Density-matrix bounds for HNSi as the Si–N bond stretches, (10e, 9o)

The model geometry is linear, with these bond lengths in Å: Si–N 1.56; N–H 1.01. From there Si–N is set to r = 1.3, 1.56, 1.9, 2.3, 2.7 and 3.1 Å, the pieces moving rigidly. At each point H is the Coulomb Hamiltonian of 10 electrons in the 9 natural orbitals of a ¹A₁ CASSCF/cc-pVDZ solution, with 6 inner orbitals (4 a₁, 1 b₁, 1 b₂) kept full. This finite model is defined by its integrals in double precision, and its lower bounds say nothing about the continuum.

Orbitals at 1.56 Å (C2v labels; main atomic weights):
1 (a₁): σ on Si; Si 3s 84%, Si 3p 11%
2 (a₁): σ(Si–N, N–H); N 2s 66%, Si 3p 20%
3 (a₁): σ(Si–N, N–H); N 2p 64%, H 1s 23%
4 (b₁), 5 (b₂): π(Si–N); N 2p 72%, Si 3p 27%
6 (b₁), 7 (b₂): π*(Si–N); Si 3p 60%, N 2p 26%, non-valence 14%
8 (a₁): σ*(Si–N, N–H); Si 3p 38%, N 2s 29%
9 (a₁): σ*(Si–N, N–H); H 1s 43%, N 2p 32%

E(r) is H's lowest singlet eigenvalue, in millihartree (mEh) from −343.931 hartree. The correlation energy will mean its depth below the restricted Hartree–Fock solution of H that is reached from Φ, the closed-shell determinant of these orbitals with most weight in that state. How do the lower bounds hold up along this path, and do MP2 or coupled cluster fall below them?

Energy bounds are rounded outwards (lower ones down, upper ones up), and MP2, CCSD and CCSD(T) energies towards E. The bounds' gaps, and the percentages that follow, come from the printed numbers.

⟨H⟩ is linear in the one- and two-electron density matrices (the moments), so its minimum under conditions that every state obeys is a lower bound, here certified in interval arithmetic. The minimizing moments are called the optimum. With annihilators a, occupations n = a†a and their total N, ⟨B†B⟩ ≥ 0 for any linear combination B of monomials aa (D), a†a† (Q) or a†a (G). For aaa (T1) or a†aa (T2), the three-electron terms cancel in ⟨B†B + BB†⟩ ≥ 0. The moments are spin-invariant, and obey the sum rules ⟨X(N − 10)⟩ = ⟨XS_z⟩ = 0 for X = 1 or a†a.

Full CI gives the trial state Ψ (¹A₁), which is numerically exact, so the gaps below are the lower bounds' own slack.
r | natural occupations | weight of Φ | correlation energy | E ≤
1.3 Å | 2.00 1.99 1.98 1.97 1.97 0.04 0.04 0.02 0.02 | 0.95 | 120 | −21.090
1.56 Å | 2.00 1.98 1.98 1.95 1.95 0.05 0.05 0.02 0.02 | 0.93 | 140 | −140.375
1.9 Å | 1.99 1.98 1.96 1.90 1.90 0.11 0.11 0.04 0.02 | 0.87 | 176 | −83.230
2.3 Å | 1.99 1.98 1.94 1.74 1.74 0.27 0.27 0.06 0.02 | 0.72 | 215 | 14.68
2.7 Å | 2.00 1.98 1.97 1.35 1.35 0.65 0.65 0.03 0.03 | 0.41 | 205 | 64.88
3.1 Å | 2.00 1.99 1.98 1.14 1.14 0.87 0.87 0.03 0.01 | 0.26 | 204 | 77.013

Lower bounds, with each gap as a share of the correlation energy:
r | DQ | DQG | DQG+T1 | DQG+T1+T2
1.3 Å | −809 (657%) | −33.93 (11%) | −26.22 (4.3%) | −21.567 (0.40%)
1.56 Å | −1080 (671%) | −157.33 (12%) | −147.63 (5.2%) | −141.194 (0.59%)
1.9 Å | −1541 (828%) | −108.7 (14%) | −95.65 (7.1%) | −85.205 (1.1%)
2.3 Å | −1946 (912%) | −19.0 (16%) | −5.8 (9.5%) | 9.49 (2.4%)
2.7 Å | −1838 (928%) | 38.2 (13%) | 50.59 (7.0%) | 60.33 (2.2%)
3.1 Å | −1432 (740%) | 62.04 (7.3%) | 72.04 (2.4%) | 76.085 (0.45%)
mean seconds | 0.2 | 0.4 | 0.8 | 6.1

Next is the DQG optimum, uncertified. An eigenvalue is the least value of a condition's mean square over B with coefficients of norm 1 (– if above −10⁻⁵).
r | DQG gap | largest difference from Ψ's occupations | T1 eigenvalue | T2 eigenvalue | gap closed by T1
1.3 Å | 12.84 | 0.0054 | −0.0060 | −0.0078 | 60%
1.56 Å | 16.955 | 0.010 | −0.0081 | −0.011 | 57%
1.9 Å | 25.47 | 0.021 | −0.011 | −0.017 | 51%
2.3 Å | 33.68 | 0.018 | −0.017 | −0.030 | 39%
2.7 Å | 26.68 | 0.059 | −0.024 | −0.043 | 46%
3.1 Å | 14.973 | 0.068 | −0.034 | −0.060 | 67%

At 1.56 Å, Ψ has the leading weights |222220000⟩ 0.927, |222111100⟩ 0.015, |222022000⟩ 0.011 (digits are occupations of that point's natural orbitals, in order). The DQG optimum violates T1, for example on orbitals 3 [σ(Si–N, N–H)] and 8, 9 [σ*(Si–N, N–H)]. Take B₁ = a₉↑a₈↓a₈↑ and B₂ = a₉↑a₃↓a₃↑ (braces are anticommutators).
rounded mean of | Ψ | DQG
{B₁†, B₁} = n₈↑n₈↓n₉↑ + (1−n₈↑)(1−n₈↓)(1−n₉↑) = 1 − n₈↑ − n₈↓ − n₉↑ + n₈↑n₈↓ + n₈↑n₉↑ + n₈↓n₉↑ | 0.9715 | 0.9767
{B₂†, B₂} = n₃↑n₃↓n₉↑ + (1−n₃↑)(1−n₃↓)(1−n₉↑) | 0.0018 | 0.0010
{B₁†, B₂} = [n₉↑ + (1−n₉↑)]a†₈↑a†₈↓a₃↓a₃↑ = a†₈↑a†₈↓a₃↓a₃↑ | −0.0304 | −0.0485
In the last column the cross term's size exceeds the Cauchy–Schwarz limit √(0.9767×0.0010) = 0.0313. For B = B₁ + 14B₂, ⟨B†B + BB†⟩ = 0.9767 + 196×0.0010 − 28×0.0485 = −0.1853, against 0.4731 in Ψ. Alone, this 2×2 block gives E ≥ −157.20, closing 0.8% of the gap.

That optimum also violates T2, for example on orbitals 2, 3 [σ(Si–N, N–H)] and 8, 9 [σ*(Si–N, N–H)]. Take B₁ = a†₂↓a₈↑a₃↓ and B₂ = a†₂↓a₉↓a₂↑.
rounded mean of | Ψ | DQG
{B₁†, B₁} = (1−n₂↓)n₃↓n₈↑ + n₂↓(1−n₃↓)(1−n₈↑) = n₂↓ − n₂↓n₃↓ − n₂↓n₈↑ + n₃↓n₈↑ | 0.0118 | 0.0080
{B₂†, B₂} = n₂↑(1−n₂↓)n₉↓ + (1−n₂↑)n₂↓(1−n₉↓) | 0.0067 | 0.0018
{B₁†, B₂} = [(1−n₂↓) + n₂↓]a†₃↓a†₈↑a₉↓a₂↑ = a†₃↓a†₈↑a₉↓a₂↑ | 0.0047 | 0.0056
In the last column the cross term's size exceeds the Cauchy–Schwarz limit √(0.0080×0.0018) = 0.0038. For B = B₁ − 2B₂, ⟨B†B + BB†⟩ = 0.0080 + 4×0.0018 − 4×0.0056 = −0.0072, against 0.0198 in Ψ. Alone, this 2×2 block gives E ≥ −157.27, closing 0.4% of the gap.

At 2.3 Å, where the DQG gap is largest in mEh, Ψ has the leading weights |222220000⟩ 0.724, |222200200⟩ 0.068, |222022000⟩ 0.068. The DQG optimum violates T1, for example on orbitals 2 [mixed σ], 3 [σ(Si–N)] and 9 [σ*(N–H)]. Take B₁ = a₉↑a₂↓a₂↑ and B₂ = a₉↑a₃↑a₂↓.
rounded mean of | Ψ | DQG
{B₁†, B₁} = n₂↑n₂↓n₉↑ + (1−n₂↑)(1−n₂↓)(1−n₉↑) = 1 − n₂↑ − n₂↓ − n₉↑ + n₂↑n₂↓ + n₂↑n₉↑ + n₂↓n₉↑ | 0.0032 | 0.0042
{B₂†, B₂} = n₂↓n₃↑n₉↑ + (1−n₂↓)(1−n₃↑)(1−n₉↑) | 0.0041 | 0.0015
{B₁†, B₂} = −[n₂↓n₉↑ − (1−n₂↓)(1−n₉↑)]a†₂↑a₃↑ = (1 − n₂↓ − n₉↑)a†₂↑a₃↑ | −0.0026 | −0.0057
In the last column the cross term's size exceeds the Cauchy–Schwarz limit √(0.0042×0.0015) = 0.0025. For B = B₁ + B₂, ⟨B†B + BB†⟩ = 0.0042 + 0.0015 − 2×0.0057 = −0.0057, against 0.0021 in Ψ. Alone, this 2×2 block gives E ≥ −18.6, closing 1.2% of the gap.

That optimum also violates T2, for example on orbitals 5 [π(Si–N)] and 6, 7 [π*(Si–N)]. Take B₁ = a†₆↑a₇↑a₅↑ and B₂ = a†₆↓a₇↑a₅↓.
rounded mean of | Ψ | DQG
{B₁†, B₁} = n₅↑(1−n₆↑)n₇↑ + (1−n₅↑)n₆↑(1−n₇↑) = n₆↑ − n₅↑n₆↑ + n₅↑n₇↑ − n₆↑n₇↑ | 0.0323 | 0.0231
{B₂†, B₂} = n₅↓(1−n₆↓)n₇↑ + (1−n₅↓)n₆↓(1−n₇↑) | 0.0121 | 0.0064
{B₁†, B₂} = −[n₇↑ + (1−n₇↑)]a†₅↑a†₆↓a₆↑a₅↓ = −a†₅↑a†₆↓a₆↑a₅↓ | −0.0034 | −0.0157
In the last column the cross term's size exceeds the Cauchy–Schwarz limit √(0.0231×0.0064) = 0.0122. For B = B₁ + 2B₂, ⟨B†B + BB†⟩ = 0.0231 + 4×0.0064 − 4×0.0157 = −0.0141, against 0.0671 in Ψ. Alone, this 2×2 block gains next to nothing.

At 3.1 Å, Ψ has the leading weights |222220000⟩ 0.262, |222111100⟩ 0.228, |222022000⟩ 0.178. The DQG optimum violates T1, for example on orbitals 4, 5 [π(Si–N)] and 6, 7 [π*(Si–N)]. Take B₁ = a₇↓a₇↑a₄↑, B₂ = a₅↓a₅↑a₄↑ and B₃ = a₇↑a₆↑a₅↓.
rounded mean of | Ψ | DQG
{B₁†, B₁} = n₄↑n₇↑n₇↓ + (1−n₄↑)(1−n₇↑)(1−n₇↓) = 1 − n₄↑ − n₇↑ − n₇↓ + n₄↑n₇↑ + n₄↑n₇↓ + n₇↑n₇↓ | 0.363 | 0.450
{B₂†, B₂} = n₄↑n₅↑n₅↓ + (1−n₄↑)(1−n₅↑)(1−n₅↓) | 0.400 | 0.311
{B₃†, B₃} = n₅↓n₆↑n₇↑ + (1−n₅↓)(1−n₆↑)(1−n₇↑) | 0.036 | 0.008
{B₁†, B₂} = [n₄↑ + (1−n₄↑)]a†₇↑a†₇↓a₅↓a₅↑ = a†₇↑a†₇↓a₅↓a₅↑ | −0.375 | −0.362
{B₁†, B₃} = −[n₇↑ + (1−n₇↑)]a†₄↑a†₇↓a₆↑a₅↓ = −a†₄↑a†₇↓a₆↑a₅↓ | −0.114 | −0.073
{B₂†, B₃} = [n₅↓ + (1−n₅↓)]a†₄↑a†₅↑a₇↑a₆↑ = a†₄↑a†₅↑a₇↑a₆↑ | 0.118 | 0.036
For B = B₁ + B₂ + 2B₃, the last column gives ⟨B†B + BB†⟩ = 0.450 + 0.311 + 4×0.008 − 2×0.362 − 4×0.073 + 4×0.036 = −0.079, against 0.173 in Ψ. Alone, this 3×3 block gives E ≥ 62.09, closing 0.3% of the gap.

MP2, CCSD (iterated from the CISD amplitudes) and CCSD(T) are floating-point values for the same H, on the restricted Hartree–Fock solution that Φ relaxes to. A value below a lower bound is marked with the first rung that shows it. A – means that the method was not run, the reference being too poor, or did not converge. A ? means that the printed bounds do not decide. Unmarked values lie above E.
r | HOMO–LUMO gap (hartree) | MP2 | CCSD | CCSD(T)
1.3 Å | 0.92 | −17.5 | −20.03 | −20.34
1.56 Å | 0.77 | −140.503 ? | −138.40 | −139.03
1.9 Å | 0.52 | −95.3 < DQG+T1+T2 | −77.1 | −80.3
2.3 Å | 0.29 | 113.3 | 24.1 | −11.7 < DQG+T1
2.7 Å | 0.26 | 222.4 | – | –
3.1 Å | 0.26 | 241.6 | – | –
MP2 is below this H's exact energy at 1.9 Å, by at least −85.205 − (−95.3) = 10.095 mEh (5.7% of the correlation energy). CCSD(T) is below this H's exact energy at 2.3 Å, by at least 9.49 − (−11.7) = 21.19 mEh (9.9% of the correlation energy).

One point's lower bound and another's upper bound enclose E(3.1 Å) − E(1.56 Å), which the trial energies put at 217.388.
conditions | at least | at most | width over that
DQG | 62.04 − (−140.375) = 202.415 | 77.013 − (−157.33) = 234.343 | 15%
DQG+T1 | 72.04 − (−140.375) = 212.415 | 77.013 − (−147.63) = 224.643 | 5.6%
DQG+T1+T2 | 76.085 − (−140.375) = 216.46 | 77.013 − (−141.194) = 218.207 | 0.80%
DQG proves that 1.56 Å is the lowest of these points in this orbital space, whereas DQ cannot rule out 1.3 Å, 1.9 Å, 2.3 Å, 2.7 Å or 3.1 Å.